Two-electron density-matrix bounds for triplet diaminocarbene (H₂NCNH₂), (8e, 7o)

The model geometry, chosen for the triplet, is C2, with these bond lengths in Å: each C–N 1.38; N1–H1, N2–H4 1.02; N1–H2, N2–H3 1.01. Angles: N2–C–N1 124°, H1–N1–C 117°, H2–N1–C 115°. Dihedrals: N2–C–N1–H1 −80°, H2–N1–C–N2 147°. H is the Coulomb Hamiltonian of 8 electrons in the 7 natural orbitals of a ³B CASSCF/cc-pVDZ solution, with 8 inner orbitals (4 a, 4 b) kept full. This finite model is defined by its integrals in double precision, and its lower bounds say nothing about the continuum.

Orbitals (C2 labels; main atomic weights):
1 (a): σ(C–N); N 2p 78%, C 2s 17%
2 (a): σ(N1–H2, N2–H3); N 2p 49%, H2/H3 1s 36%
3 (b): σ(N1–H2, N2–H3); N 2p 53%, H2/H3 1s 38%
4 (a): on C; C 2p 54%, C 2s 26%
5 (b): on C; C 2p 86%
6 (b): σ*(N1–H2, N2–H3); H2/H3 1s 56%, N 2p 28%
7 (a): σ*(N1–H2, N2–H3); H2/H3 1s 59%, N 2p 24%

The determinant Φ with occupations |2221100⟩ and unpaired spins up lies at −148.9974 hartree. E is H's lowest triplet eigenvalue, in millihartree (mEh) from there, and −E will be called the correlation energy. How closely does each positivity condition bound E, and what does it forbid?

Energy bounds are rounded outwards (lower ones down, upper ones up). The gaps and percentages that follow come from the printed numbers, and are rounded down where marked ≥.

⟨H⟩ is linear in the one- and two-electron density matrices (the moments), so its minimum under conditions that every state obeys is a lower bound, here certified in interval arithmetic. The minimizing moments are called the optimum. With annihilators a, occupations n = a†a and their total N, ⟨B†B⟩ ≥ 0 for any linear combination B of monomials aa (D), a†a† (Q) or a†a (G). For aaa (T1) or a†aa (T2), the three-electron terms cancel in ⟨B†B + BB†⟩ ≥ 0. With S_z = S = 1, the sum rules are ⟨X(N↑ − 5)⟩ = ⟨X(N↓ − 3)⟩ = ⟨XS₊⟩ = 0 for X = 1 or a†a. They fix 10 ↑↑, 15 ↑↓ and 3 ↓↓ electron pairs, and 1, 8 and 6 hole pairs. The 903 distinct moments fill blocks of these sizes.
operators | A | B
D, Q, ΔS_z = 0 | 25 | 24
D, Q, ΔS_z = ±1 | 9 | 12
G, ΔS_z = 0 | 50 | 48
G, ΔS_z = ±1 | 25 | 24
T1, ΔS_z = ±1/2 | 72 | 75
T1, ΔS_z = ±3/2 | 16 | 19
T2, ΔS_z = ±1/2 | 244 | 246
T2, ΔS_z = ±3/2 | 72 | 75

H couples Φ by V = 187 mEh to a function with occupations |2111111⟩ that lies Δ = 2946 above it, so those two alone reach about Δ/2 − √(V² + Δ²/4) = −12. Full CI (300 ³B functions) gives a state Ψ with the leading weights |2221100⟩ 0.982, |2111111⟩ 0.0084, |2201120⟩ 0.0023, |2201102⟩ 0.0022, |2021102⟩ 0.0021, |2021120⟩ 0.0019 and occupations 1.999, 1.983, 1.982, 1.000, 1.000, 0.018, 0.018. Ψ proves E ≤ −36.6888 and is numerically exact, so a lower bound's gap to that is its own slack. Among cheaper upper bounds, CISD (93 functions) gives −36.35, CISDT (221 functions) gives −36.36 and CISDTQ (290 functions) gives −36.6888, with excitations counted by orbital occupations.

In the ladder, Pauli caps each spin orbital at one electron. An eigenvalue is the least value of a condition's mean square over B with coefficients of norm 1, and the last column has those below −10⁻⁵ of the next two conditions, at each optimum.
conditions | E ≥ | gap | gap over −E | seconds | eigenvalues
D | −5969 | 5932.3112 | 16169% | 0.3 | Q −3.0, G −13
D+Pauli | −2614 | 2577.3112 | 7025% | 0.3 | Q −1.0, G −5.2
DQ | −57.4 | 20.7112 | 56% | 0.3 | G −0.11, T1 −0.031
DG | −37.252 | 0.5632 | 1.5% | 0.5 | Q −0.0048, T1 −0.0050
DQG | −36.971 | 0.2822 | 0.77% | 0.5 | T1 −0.00039, T2 −0.0010
DQG+T1 | −36.7243 | 0.0355 | 0.097% | 0.9 | T2 −0.00013
DQG+T2 | −36.6900 | 0.0012 | 0.0033% | 6.5 | –
DQG+T1+T2 | −36.6900 | 0.0012 | 0.0033% | 6.9 | –

D alone lets orbital 2 [σ(N1–H2, N2–H3)] hold 3.88 electrons, and Pauli closes 57% of the D gap.

The D+Pauli optimum violates Q, for example on orbitals 1 [σ(C–N)] and 2 [σ(N1–H2, N2–H3)]. For B = a†₁↑a†₂↑, B†B = (1−n₁↑)(1−n₂↑) = 1 − n₁↑ − n₂↑ + n₁↑n₂↑ has the rounded mean 0.000 in Ψ, but −0.863 in that optimum. In all, Q closes 99.2% of the D+Pauli gap. Imposing this inequality alone gives E ≥ −2596, or 0.7% of the gain from Q. All of Q on these 2 orbitals gives E ≥ −2531, or 3.2% of that gain.

The DQ optimum violates G, for example on orbitals 6, 7 [σ*(N1–H2, N2–H3)]. Take B₁ = a†₇↓a₆↑ and B₂ = a†₆↓a₇↑.
rounded mean of | Ψ | DQ
B₁†B₁ = n₆↑(1−n₇↓) = n₆↑ − n₆↑n₇↓ | 0.005 | −0.002
B₂†B₂ = (1−n₆↓)n₇↑ = n₇↑ − n₆↓n₇↑ | 0.005 | −0.002
B₁†B₂ = a†₆↑a₇↓a†₆↓a₇↑ = −a†₆↑a†₆↓a₇↓a₇↑ | −0.004 | −0.008
The last column's −0.002 for B₁ is already impossible, and the cross term makes it worse. For B = B₁ + B₂, ⟨B†B⟩ = −0.002 − 0.002 − 2×0.008 = −0.020, against 0.002 in Ψ. In all, G closes 99% of the DQ gap. Imposing this 2×2 block alone gives E ≥ −55.47, or 9.4% of the gain from G. All of G on these 2 orbitals gives E ≥ −53.14, or 21% of that gain.

The DG optimum violates Q, for example on orbitals 2, 3 [σ(N1–H2, N2–H3)] and 6, 7 [σ*(N1–H2, N2–H3)]. Take B₁ = a†₃↓a†₆↑, B₂ = a†₂↑a†₂↓ and B₃ = a†₂↓a†₇↑.
rounded mean of | Ψ | DG
B₁†B₁ = (1−n₃↓)(1−n₆↑) = 1 − n₃↓ − n₆↑ + n₃↓n₆↑ | 0.0046 | 0.0043
B₂†B₂ = (1−n₂↑)(1−n₂↓) = 1 − n₂↑ − n₂↓ + n₂↑n₂↓ | 0.0041 | 0.0039
B₃†B₃ = (1−n₂↓)(1−n₇↑) = 1 − n₂↓ − n₇↑ + n₂↓n₇↑ | 0.0043 | 0.0032
B₁†B₂ = a₆↑a₃↓a†₂↑a†₂↓ = a†₂↑a†₂↓a₆↑a₃↓ | 0.0001 | 0.0017
B₁†B₃ = a₆↑a₃↓a†₂↓a†₇↑ = a†₂↓a†₇↑a₆↑a₃↓ | 0.0043 | 0.0035
B₂†B₃ = (1 − n₂↓)a†₇↑a₂↑ | −0.0001 | −0.0014
For B = B₁ − B₂ − B₃, the last column gives ⟨B†B⟩ = 0.0043 + 0.0039 + 0.0032 − 2×0.0017 − 2×0.0035 − 2×0.0014 = −0.0018, against 0.0040 in Ψ. In all, Q closes 50% of the DG gap. Imposing this 3×3 block alone gains next to nothing. All of Q on these 4 orbitals gives E ≥ −37.147, or 37% of the gain from Q.

The DQG optimum violates T1, for example on orbitals 2 [σ(N1–H2, N2–H3)] and 6, 7 [σ*(N1–H2, N2–H3)]. Take B₁ = a₇↓a₇↑a₂↓ and B₂ = a₆↓a₆↑a₂↓ (braces are anticommutators).
rounded mean of | Ψ | DQG
{B₁†, B₁} = n₂↓n₇↑n₇↓ + (1−n₂↓)(1−n₇↑)(1−n₇↓) = 1 − n₂↓ − n₇↑ − n₇↓ + n₂↓n₇↑ + n₂↓n₇↓ + n₇↑n₇↓ | 0.00426 | 0.00372
{B₂†, B₂} = n₂↓n₆↑n₆↓ + (1−n₂↓)(1−n₆↑)(1−n₆↓) | 0.00454 | 0.00352
{B₁†, B₂} = [n₂↓ + (1−n₂↓)]a†₇↑a†₇↓a₆↓a₆↑ = a†₇↑a†₇↓a₆↓a₆↑ | 0.00431 | 0.00387
In the last column the cross term's size exceeds the Cauchy–Schwarz limit √(0.00372×0.00352) = 0.00362. For B = B₁ − B₂, ⟨B†B + BB†⟩ = 0.00372 + 0.00352 − 2×0.00387 = −0.00050, against 0.00018 in Ψ. In all, T1 closes 87% of the DQG gap. Imposing this 2×2 block alone gains next to nothing. All of T1 on these 3 orbitals gives E ≥ −36.969, or 0.8% of the gain from T1.

The DQG optimum violates T2, for example on orbitals 2, 3 [σ(N1–H2, N2–H3)] and 6, 7 [σ*(N1–H2, N2–H3)]. Take B₁ = a†₂↑a₇↓a₂↓ and B₂ = a†₃↑a₆↓a₂↓.
rounded mean of | Ψ | DQG
{B₁†, B₁} = (1−n₂↑)n₂↓n₇↓ + n₂↑(1−n₂↓)(1−n₇↓) = n₂↑ − n₂↑n₂↓ − n₂↑n₇↓ + n₂↓n₇↓ | 0.00424 | 0.00354
{B₂†, B₂} = n₂↓(1−n₃↑)n₆↓ + (1−n₂↓)n₃↑(1−n₆↓) | 0.00455 | 0.00343
{B₁†, B₂} = −[n₂↓ + (1−n₂↓)]a†₃↑a†₇↓a₆↓a₂↑ = −a†₃↑a†₇↓a₆↓a₂↑ | −0.00421 | −0.00366
In the last column the cross term's size exceeds the Cauchy–Schwarz limit √(0.00354×0.00343) = 0.00348. For B = B₁ + B₂, ⟨B†B + BB†⟩ = 0.00354 + 0.00343 − 2×0.00366 = −0.00035, against 0.00037 in Ψ. In all, T2 closes 99.6% of the DQG gap. Imposing this 2×2 block alone gains next to nothing. All of T2 on these 4 orbitals gives E ≥ −36.964, or 2.5% of the gain from T2.

T2 closes 97% of the DQG+T1 gap. Its eigenvalue −0.00013 at that optimum belongs to B = 0.30 a†₆↑a₇↑a₃↓ − 0.29 n₇↓a₂↓ − 0.29 n₆↑a₂↓ − 0.29 a†₂↑a₃↓a₃↑ − 0.29 n₆↓a₂↓ + …

The optima's moments, here and above, are uncertified. In this selection, n with no arrow counts both spins, and S is an orbital's spin.
rounded mean of | Ψ | DQG+T1+T2 | DQG+T1 | DQG | DQ
n₁ | 1.999 | 1.999 | 1.999 | 1.999 | 1.989
n₂ | 1.983 | 1.983 | 1.983 | 1.983 | 1.980
n₃ | 1.982 | 1.982 | 1.982 | 1.982 | 1.980
n₄ | 1.000 | 1.000 | 1.000 | 1.001 | 1.009
n₅ | 1.000 | 1.000 | 1.000 | 1.000 | 1.002
n₆, n₇ | 0.018 | 0.018 | 0.018 | 0.018 | 0.020
a†₆↑a†₆↓a₃↓a₃↑ | −0.048 | −0.048 | −0.048 | −0.046 | −0.067
a†₇↑a†₇↓a₃↓a₃↑ | −0.047 | −0.047 | −0.047 | −0.048 | −0.057
a†₇↑a†₇↓a₂↓a₂↑ | −0.045 | −0.045 | −0.045 | −0.044 | −0.067
S₄·S₅ | 0.250 | 0.250 | 0.250 | 0.250 | 0.247
S₆·S₇ | −0.006 | −0.006 | −0.006 | −0.006 | −0.004

So −36.6900 ≤ E ≤ −36.6888. CISD provably holds at least 36.35/36.971 ≥ 98.3% of the correlation energy by DQG, and 36.35/36.6900 ≥ 99.0% by DQG+T1+T2.